A one-dimensional cluster A₂B with contact forces

The real line holds two bosons A of mass 5 and one particle B of mass 1. H = Σpᵢ²/2mᵢ + Σgᵢⱼδ(xᵢ − xⱼ) over three pairs (ħ = 1), where g(AA) = 0 and g(AB) = −1. Is A₂B stable, and where is the bottom E of its spectrum?

Decimal bounds, including those on the margin of stability, are rounded outwards (lower ones down, upper ones up). Percentages come from the printed bounds.

A pair of reduced mass μ has the cusp exp(−κ|x|), with κ = −μg: κ(AA) = 0 × 5/2 = 0 and κ(AB) = 1 × 5/6 = 5/6. So AB is bound at −½ × 5/6 × 1 = −5/12.

Hall–Post: the internal kinetic energy is the sum of the pairs' relative ones with weights (mᵢ + mⱼ)/11, and each weight divides that pair's energy. That gives E ≥ −2 × (5/12)/(6/11) = −55/36 ≥ −1.5278.

Barta: E is at least the least Hψ/ψ of any positive ψ. The product ψ of the three cusps cancels every δ, and decays in each gap at the rate a = Σκ of the pairs spanning it. With vᵢ = −∂ᵢ ln ψ/mᵢ, the two orderings up to reflection have
ordering | a | v | Hψ/ψ = −Σ½mv² | probability
AAB | 5/6, 5/3 | −1/6, −1/6, 5/3 | −5/72 − 5/72 − 25/18 = −55/36 | 1/2
ABA | 5/6, 5/6 | −1/6, 0, 1/6 | −5/72 − 5/72 = −5/36 | 1/2
The least value, in AAB, proves E ≥ −55/36 ≥ −1.5278. The probabilities go as 1/Πa, halved for ABA with no separate mirror image, and averaging gives E ≤ −5/6 ≤ −0.8333.

The v need not be a gradient. Squaring ∂ᵢ + mᵢvᵢ proves E ≥ −max Σ½mv² whenever the separation speeds of two neighbours, before and after their exchange, add up to at least −2g: 0 for AA and 2 for AB. The optimum rounds to this, with v reversed and negated in mirror images.
ordering | v | Σ½mv²
AAB | −0.14, −0.14, 1.4 | 1.078
ABA | −0.46, 0, 0.46 | 1.058
In AAB, for instance, AA has 2 × 0 = 0 and AB has 1.54 + 0.46 = 2 with ABA. Hence E ≥ −1.078.

For an upper bound, let the rate in a gap depend freely on the two groups that it separates: a = 1.3 for A–AB and 1.5 for B–A₂.
ordering | probability | v | Σ½mv² | contacts Σga
AAB | 0.6341 | −0.26, −0.04, 1.5 | 1.298 | −1.5
ABA | 0.3659 | −0.26, 0, 0.26 | 0.3380 | −1.3 − 1.3 = −2.6
The unrounded entries give E ≤ −0.9556, and sums of 3, 8 and 24 such functions, with identical particles told apart and then symmetrized, give −0.9779, −0.9847 and −0.9858 (0.43 s).

Against E ≤ −0.9858, relative gaps are 55% for Hall–Post, 55% for Barta and 8.9% for the unrounded v, whose bound is −1.0734 (6 ms). Uncertified, the optimum's multipliers (and the trial state) give probability 0.768 (0.678) to AAB and 0.232 (0.322) to ABA, while ⟨δ⟩ is 0.54 (0.80) for AA and 1.07 (0.99) for AB.

Thresholds are −5/12 for A + AB and 0 for B + A₂. So A₂B is stable, by at least 0.5691 and at most 0.6568, against A + AB.